A lower bound worked in full for the silylmethyl anion (H₃SiCH₂⁻) with Si–H3 and Si–H5 at 3 Å, (4e, 4o)

The model geometry is Cs, with these bond lengths in Å: Si–C 1.79; C–H1, C–H2 1.10; Si–H3, Si–H5 1.52; Si–H4 1.56. Angles: H4–Si–C 128°, H3–Si–C 113°, H1–C–Si 117°. Dihedrals: H4–Si–C–H1 68°, H3–Si–C–H1 −53°, H5–Si–C–H1 −171°. From there Si–H3 and Si–H5 are set to 3 Å, the pieces moving rigidly. H is the Coulomb Hamiltonian of 4 electrons in the 4 natural orbitals of a ¹A′ CASSCF/def2-SVP solution, with 11 inner orbitals (9 a′, 2 a″) kept full.

Orbitals (Cs labels; main atomic weights):
1 (a′): σ(Si–H3, Si–H5); H3/H5 1s 57%, Si 3p 19%
2 (a″): σ(Si–H3, Si–H5); H3/H5 1s 69%, Si 3p 29%
3 (a′): σ*(Si–H3, Si–H5); H3/H5 1s 43%, Si 3p 22%, Si 3s 17%
4 (a″): σ*(Si–H3, Si–H5); Si 3p 63%, H3/H5 1s 31%

With E_pq = Σ_σ a†_pσ a_qσ, and leaving out the constant energy of the nuclei and inner orbitals, H = Σ h_pq E_pq + ½ Σ (pq|rs)(E_pq E_rs − δ_qr E_ps). The integrals below, rounded to whole millihartrees (mEh), define this finite model, whose lower bounds say nothing about the continuum. Those not related to them by permutation symmetry are zero.
h₁₁ = −836, h₂₂ = −827, h₃₃ = −733, h₄₄ = −664, h₁₃ = −37, h₂₄ = −53
(11|11) = 270, (22|22) = 279, (33|33) = 294, (44|44) = 295, (11|22) = 267, (11|33) = 277, (11|44) = 264, (22|33) = 270, (22|44) = 266, (33|44) = 278
(12|12) = 117, (13|13) = 89, (14|14) = 50, (23|23) = 77, (24|24) = 78, (34|34) = 85
(11|13) = 12, (11|24) = 21, (12|14) = 48, (12|23) = 77, (12|34) = 95, (13|22) = 40, (13|24) = 76, (13|33) = 3, (13|44) = −3, (14|23) = 59, (14|34) = 36, (22|24) = 38, (23|34) = 60, (24|33) = 18, (24|44) = −8

Enclose its lowest singlet energy E by a trial state and a certificate short enough to check.

Energy bounds are rounded outwards (lower ones down, upper ones up), and floors on eigenvalues and the certificate's constant are rounded down. Gaps come from the printed energies.

The determinant Φ with occupations |2200⟩ has E₀ = 2h₁₁ + 2h₂₂ + (11|11) + (22|22) + 4(11|22) − 2(12|12) = −1943. These orthogonal functions have its spin:
E₃₁²Φ/2, with coupling to Φ (13|13) = 89, lies −2h₁₁ + 2h₃₃ − (11|11) + (33|33) − 4(11|22) + 4(22|33) + 2(12|12) − 2(23|23) = 322 above it
E₃₂E₄₁Φ, with squared norm 4 and coupling to Φ −2(13|24) + 4(14|23) = 84
E₄₂²Φ/2, with coupling to Φ (24|24) = 78
E₃₁²E₄₂²Φ/4, with coupling to Φ 0
On Φ and these, H − E₀ has the lower triangle [0; 89, 322; 84, −342, 1790; 78, 0, −342, 464; 0, 78, 84, 89, 680]. The coefficients 1, −0.38, −0.15, −0.26, 0.09 give E ≤ −1943 − 87.1862/1.3101 ≤ −2009.54. Full CI, which is numerically exact, gives E ≤ −2051.486, so the correlation energy E₀ − E is 108.486 mEh.

On 4 electrons, H is a sum over pairs of K = (h + h′)/3 + v, where h and h′ act on the pair's two electrons and v is their repulsion. A singlet has on average 3 singlet and 3 triplet pairs. Each costs at least K's lowest eigenvalue for its spin (the D condition). The normalized pair 11 has 2×(−836)/3 + 270 = −287.3, and 12 has (−836 − 827)/3 + 267 ± 117. Here are K's blocks, as rounded lower triangles, each with a floor on its eigenvalues that was proved by exact elimination.
Singlet 11, 13, 22, 24, 33, 44: [−287.3; −0.5, −157.0; 117.0, 108.9, −272.3; 67.9, 154.0, 28.8, −153.0; 89.0, −13.2, 77.0, 84.9, −194.7; 50.0, 50.9, 78.0, −36.3, 85.0, −147.7] ≥ −447.1
Singlet 12, 14, 23, 34: [−170.3; 51.3, −186.0; 104.7, 171.0, −173.0; 135.0, 20.7, 60.3, −102.7] ≥ −359.0
Triplet 12, 14, 23, 34: [−404.3; −44.7, −286.0; 49.3, 19.0, −327.0; 17.0, −51.3, 59.7, −272.7] ≥ −447.9
Triplet 13, 24: [−335.0; 36.0, −309.0] ≥ −360.3
So E ≥ −3×447.1 − 3×447.9 = −2685.0, a gap of 584% of the correlation energy.

Holes give the Q condition. The full shell has the Fock elements F₁₁ = −836 + 270 + 2×267 − 117 + 2×277 − 89 + 2×264 − 50 = 794, F₂₂ = −827 + 279 + 2×267 − 117 + 2×270 − 77 + 2×266 − 78 = 786, F₃₃ = −733 + 294 + 2×277 − 89 + 2×270 − 77 + 2×278 − 85 = 960, F₄₄ = −664 + 295 + 2×264 − 50 + 2×266 − 78 + 2×278 − 85 = 1034, F₁₃ = −61 and F₂₄ = −53, and the energy tr(h + F) = 514. Its 4 holes have −F for h and the same repulsion, and form 3 singlet and 3 triplet pairs.
Singlet 11, 13, 22, 24, 33, 44: [−259.3; 45.7, −218.7; 117.0, 108.9, −245.0; 67.9, 154.0, 78.7, −262.7; 89.0, 33.0, 77.0, 84.9, −346.0; 50.0, 50.9, 78.0, 13.7, 85.0, −394.3] ≥ −483.0
Singlet 12, 14, 23, 34: [−142.7; 86.7, −295.3; 137.3, 171.0, −235.0; 135.0, 53.3, 95.7, −301.7] ≥ −443.0
Triplet 12, 14, 23, 34: [−376.7; −9.3, −395.3; 16.7, 19.0, −389.0; 17.0, −18.7, 24.3, −471.7] ≥ −485.2
Triplet 13, 24: [−396.7; 36.0, −418.7] ≥ −445.4
So E ≥ 514 − 3×483.0 − 3×485.2 = −2390.6, a gap of 313%.

Subtracting squares first does better. Let γ_pq = ⟨E_pq⟩ and Γ_pq,rs = Σ_στ ⟨a†_pσ a†_qτ a_sτ a_rσ⟩ = Γ_qp,sr = Γ_rs,pq in a real state, so that ⟨H⟩ = Σ h_pq γ_pq + ½ Σ (pr|qs) Γ_pq,rs. ‖B‖² is ⟨B†B⟩ summed over any spin components, P†_pq = a†_p↑a†_q↓ + a†_q↑a†_p↓ (one term if p = q), and σ_pq = a†_p σ a_q with Pauli's matrices.
s₁ = ‖P†₁₂ + 0.7P†₂₃ + 0.44P†₃₄ + 0.43P†₁₄‖² = 3.737 − 1.1849γ₁₁ − 1.49γ₂₂ − 0.6836γ₃₃ − 0.3785γ₄₄ − 1.7784γ₁₃ − 1.476γ₂₄ + Γ₁₂,₁₂ + Γ₁₂,₂₁ + 0.1849Γ₁₄,₁₄ + 0.1849Γ₁₄,₄₁ + 0.49Γ₂₃,₂₃ + 0.49Γ₂₃,₃₂ + 0.1936Γ₃₄,₃₄ + 0.1936Γ₃₄,₄₃ + 0.86Γ₁₂,₁₄ + 1.4Γ₁₂,₂₃ + 1.4Γ₁₂,₃₂ + 0.88Γ₁₂,₃₄ + 0.86Γ₁₂,₄₁ + 0.88Γ₁₂,₄₃ + 0.602Γ₁₄,₂₃ + 0.602Γ₁₄,₃₂ + 0.3784Γ₁₄,₃₄ + 0.3784Γ₁₄,₄₃ + 0.616Γ₂₃,₃₄ + 0.616Γ₂₃,₄₃
s₂ = ‖P†₁₁ + 0.97P†₂₂ + 0.46P†₃₃ + 0.36P†₄₄‖² = 2.2821 − γ₁₁ − 0.9409γ₂₂ − 0.2116γ₃₃ − 0.1296γ₄₄ + 0.5Γ₁₁,₁₁ + 0.47045Γ₂₂,₂₂ + 0.1058Γ₃₃,₃₃ + 0.0648Γ₄₄,₄₄ + 0.97Γ₁₁,₂₂ + 0.46Γ₁₁,₃₃ + 0.36Γ₁₁,₄₄ + 0.4462Γ₂₂,₃₃ + 0.3492Γ₂₂,₄₄ + 0.1656Γ₃₃,₄₄
s₃ = ‖E₁₂ + 0.87E₂₃ + 0.68E₄₃ + 0.66E₃₄‖² = γ₂₂ + 1.2193γ₃₃ + 0.4356γ₄₄ + Γ₁₂,₂₁ + 0.7569Γ₂₃,₃₂ + 0.898Γ₃₄,₄₃ + 1.74Γ₁₃,₂₂ + 1.36Γ₁₃,₂₄ + 1.32Γ₁₄,₂₃ + 1.1832Γ₂₃,₃₄ + 1.1484Γ₂₄,₃₃ + 0.8976Γ₃₃,₄₄
s₄ = ‖P†₁₁ + 0.73P†₁₃ + 0.52P†₂₄ + 0.22P†₃₃‖² = 2.655 − 1.5329γ₁₁ − 0.2704γ₂₂ − 0.5813γ₃₃ − 0.2704γ₄₄ − 1.7812γ₁₃ + 0.5Γ₁₁,₁₁ + 0.5329Γ₁₃,₁₃ + 0.5329Γ₁₃,₃₁ + 0.2704Γ₂₄,₂₄ + 0.2704Γ₂₄,₄₂ + 0.0242Γ₃₃,₃₃ + 1.46Γ₁₁,₁₃ + 1.04Γ₁₁,₂₄ + 0.22Γ₁₁,₃₃ + 0.7592Γ₁₃,₂₄ + 0.3212Γ₁₃,₃₃ + 0.7592Γ₁₃,₄₂ + 0.2288Γ₂₄,₃₃
s₅ = ‖E₃₄ + 0.88E₁₂ + 0.59E₂₁ + 0.41E₄₃‖² = 0.3481γ₁₁ + 0.7744γ₂₂ + 0.1681γ₃₃ + γ₄₄ + 1.1225Γ₁₂,₂₁ + 1.1681Γ₃₄,₄₃ + 1.0384Γ₁₁,₂₂ + 1.9016Γ₁₃,₂₄ + 2.2438Γ₁₄,₂₃ + 0.82Γ₃₃,₄₄
s₆ = ‖P†₂₂ + 0.78P†₂₄ + 0.75P†₁₃ + 0.22P†₃₃‖² = 3.3902 − 0.5625γ₁₁ − 1.6084γ₂₂ − 0.6109γ₃₃ − 0.6084γ₄₄ − 0.33γ₁₃ − 1.56γ₂₄ + 0.5625Γ₁₃,₁₃ + 0.5625Γ₁₃,₃₁ + 0.5Γ₂₂,₂₂ + 0.6084Γ₂₄,₂₄ + 0.6084Γ₂₄,₄₂ + 0.0242Γ₃₃,₃₃ + 1.5Γ₁₃,₂₂ + 1.17Γ₁₃,₂₄ + 0.33Γ₁₃,₃₃ + 1.17Γ₁₃,₄₂ + 1.56Γ₂₂,₂₄ + 0.22Γ₂₂,₃₃ + 0.3432Γ₂₄,₃₃
s₇ = ‖σ₁₁ + 0.87σ₂₂‖² = 3γ₁₁ + 2.2707γ₂₂ − 3Γ₁₁,₁₁ − 1.74Γ₁₂,₁₂ − 3.48Γ₁₂,₂₁ − 2.2707Γ₂₂,₂₂
s₈ = ‖E₂₄ + 0.97E₁₃ + 0.49E₄₂ + 0.44E₃₁‖² = 0.1936γ₁₁ + 0.2401γ₂₂ + 0.9409γ₃₃ + γ₄₄ + 1.1345Γ₁₃,₃₁ + 1.2401Γ₂₄,₄₂ + 0.8536Γ₁₁,₃₃ + 1.8306Γ₁₂,₃₄ + 2.3712Γ₁₄,₃₂ + 0.98Γ₂₂,₄₄
s₉ = ‖P†₁₁ + 0.97P†₂₂ + 0.66P†₂₄ + 0.54P†₃₃‖² = 3.1037 − γ₁₁ − 1.3765γ₂₂ − 0.2916γ₃₃ − 0.4356γ₄₄ − 1.2804γ₂₄ + 0.5Γ₁₁,₁₁ + 0.47045Γ₂₂,₂₂ + 0.4356Γ₂₄,₂₄ + 0.4356Γ₂₄,₄₂ + 0.1458Γ₃₃,₃₃ + 0.97Γ₁₁,₂₂ + 1.32Γ₁₁,₂₄ + 0.54Γ₁₁,₃₃ + 1.2804Γ₂₂,₂₄ + 0.5238Γ₂₂,₃₃ + 0.7128Γ₂₄,₃₃

In ⟨H⟩ − 107.4s₁ − 73.4s₂ − 24s₃ − 51s₄ − 15s₅ − 52.2s₆ − 8.4s₇ − 19s₈ − 20s₉, these coefficients change:
constant: −3.737×107.4 − 2.2821×73.4 − 2.655×51 − 3.3902×52.2 − 3.1037×20 ≥ −943.31
γ₁₁: −836 + 1.1849×107.4 + 73.4 + 1.5329×51 − 0.3481×15 + 0.5625×52.2 − 3×8.4 − 0.1936×19 + 20 ≈ −541.9
γ₂₂: −827 + 1.49×107.4 + 0.9409×73.4 − 24 + 0.2704×51 − 0.7744×15 + 1.6084×52.2 − 2.2707×8.4 − 0.2401×19 + 1.3765×20 ≈ −531.88
γ₃₃: −733 + 0.6836×107.4 + 0.2116×73.4 − 1.2193×24 + 0.5813×51 − 0.1681×15 + 0.6109×52.2 − 0.9409×19 + 0.2916×20 ≈ −626.34
γ₄₄: −664 + 0.3785×107.4 + 0.1296×73.4 − 0.4356×24 + 0.2704×51 − 15 + 0.6084×52.2 − 19 + 0.4356×20 ≈ −604.03
γ₁₃: −74 + 1.7784×107.4 + 1.7812×51 + 0.33×52.2 ≈ 225.07
γ₂₄: −106 + 1.476×107.4 + 1.56×52.2 + 1.2804×20 ≈ 159.56
Γ₁₁,₁₁: 135 − 0.5×73.4 − 0.5×51 + 3×8.4 − 0.5×20 = 88
Γ₁₂,₁₂: 267 − 107.4 + 1.74×8.4 ≈ 174.22
Γ₁₂,₂₁: 117 − 107.4 − 24 − 1.1225×15 + 3.48×8.4 ≈ −2.01
Γ₁₃,₁₃: 277 − 0.5329×51 − 0.5625×52.2 ≈ 220.46
Γ₁₃,₃₁: 89 − 0.5329×51 − 0.5625×52.2 − 1.1345×19 ≈ 10.9
Γ₁₄,₁₄: 264 − 0.1849×107.4 ≈ 244.14
Γ₁₄,₄₁: 50 − 0.1849×107.4 ≈ 30.14
Γ₂₂,₂₂: 139.5 − 0.47045×73.4 − 0.5×52.2 + 2.2707×8.4 − 0.47045×20 ≈ 88.53
Γ₂₃,₂₃: 270 − 0.49×107.4 ≈ 217.37
Γ₂₃,₃₂: 77 − 0.49×107.4 − 0.7569×24 ≈ 6.21
Γ₂₄,₂₄: 266 − 0.2704×51 − 0.6084×52.2 − 0.4356×20 ≈ 211.74
Γ₂₄,₄₂: 78 − 0.2704×51 − 0.6084×52.2 − 1.2401×19 − 0.4356×20 ≈ 0.18
Γ₃₃,₃₃: 147 − 0.1058×73.4 − 0.0242×51 − 0.0242×52.2 − 0.1458×20 ≈ 133.82
Γ₃₄,₃₄: 278 − 0.1936×107.4 ≈ 257.21
Γ₃₄,₄₃: 85 − 0.1936×107.4 − 0.898×24 − 1.1681×15 ≈ 25.13
Γ₄₄,₄₄: 147.5 − 0.0648×73.4 ≈ 142.74
Γ₁₁,₁₃: 24 − 1.46×51 = −50.46
Γ₁₁,₂₂: 117 − 0.97×73.4 − 1.0384×15 − 0.97×20 ≈ 10.83
Γ₁₁,₂₄: 96 − 1.04×51 − 1.32×20 = 16.56
Γ₁₁,₃₃: 89 − 0.46×73.4 − 0.22×51 − 0.8536×19 − 0.54×20 ≈ 17
Γ₁₁,₄₄: 50 − 0.36×73.4 ≈ 23.58
Γ₁₂,₁₄: 42 − 0.86×107.4 ≈ −50.36
Γ₁₂,₂₃: 154 − 1.4×107.4 = 3.64
Γ₁₂,₃₂: 80 − 1.4×107.4 = −70.36
Γ₁₂,₃₄: 152 − 0.88×107.4 − 1.8306×19 ≈ 22.71
Γ₁₂,₄₁: 96 − 0.86×107.4 ≈ 3.64
Γ₁₂,₄₃: 118 − 0.88×107.4 ≈ 23.49
Γ₁₃,₂₂: 154 − 1.74×24 − 1.5×52.2 = 33.94
Γ₁₃,₂₄: 190 − 1.36×24 − 0.7592×51 − 1.9016×15 − 1.17×52.2 ≈ 29.04
Γ₁₃,₃₃: 6 − 0.3212×51 − 0.33×52.2 ≈ −27.61
Γ₁₃,₄₂: 118 − 0.7592×51 − 1.17×52.2 ≈ 18.21
Γ₁₄,₂₃: 190 − 0.602×107.4 − 1.32×24 − 2.2438×15 ≈ 60.01
Γ₁₄,₃₂: 152 − 0.602×107.4 − 2.3712×19 ≈ 42.29
Γ₁₄,₃₄: −6 − 0.3784×107.4 ≈ −46.64
Γ₁₄,₄₃: 72 − 0.3784×107.4 ≈ 31.36
Γ₂₂,₂₄: 76 − 1.56×52.2 − 1.2804×20 = −31.04
Γ₂₂,₃₃: 77 − 0.4462×73.4 − 0.22×52.2 − 0.5238×20 ≈ 22.29
Γ₂₂,₄₄: 78 − 0.3492×73.4 − 0.98×19 ≈ 33.75
Γ₂₃,₃₄: 120 − 0.616×107.4 − 1.1832×24 ≈ 25.44
Γ₂₃,₄₃: 36 − 0.616×107.4 ≈ −30.16
Γ₂₄,₃₃: 120 − 1.1484×24 − 0.2288×51 − 0.3432×52.2 − 0.7128×20 ≈ 48.6
Γ₃₃,₄₄: 85 − 0.1656×73.4 − 0.8976×24 − 0.82×15 ≈ 39
Sharing each, unrounded, among its equal moments gives new integrals, and a new K.
Singlet 11, 13, 22, 24, 33, 44: [−185.27; 17.37, −158.05; 10.83, 24.00, −177.52; 11.71, 23.62, 15.66, −166.72; 17.00, 33.53, 22.29, 34.36, −149.92; 23.58, 50.91, 33.75, 26.30, 39.00, −117.20] ≥ −194.48
Singlet 12, 14, 23, 34: [−185.72; 3.23, −107.69; 4.15, 51.15, −162.49; 23.10, 29.87, 24.24, −127.78] ≥ −194.51
Triplet 12, 14, 23, 34: [−181.71; −0.41, −167.98; −0.51, 8.86, −174.91; −0.39, −1.49, 1.21, −178.05] ≥ −181.86
Triplet 13, 24: [−179.86; 5.42, −167.08] ≥ −181.85
So E ≥ −943.31 − 3×194.51 − 3×181.86 = −2072.42, a gap of 19%, and with the short trial state −2072.42 ≤ E ≤ −2009.54.

What each square buys, with the weights optimized afresh each time:
square | E ≥ with those up to it | E ≥ with all but it
s₁ | −2292 | −2321
s₂ | −2192.3 | −2132.0
s₃ | −2168.8 | −2097.3
s₄ | −2163.8 | −2144.8
s₅ | −2152.9 | −2122.0
s₆ | −2137.3 | −2125.7
s₇ | −2116.3 | −2126.1
s₈ | −2089.5 | −2115.1
s₉ | −2070.6 | −2089.5

A semidefinite program over all squares of aa, a†a† and a†a (DQG) certifies −2052.700 (a gap of 1.1%, in 0.02 s). Adding T1 and T2′, the sums of two squares of cubic operators whose three-electron terms cancel, gives −2051.487 (exact but for rounding).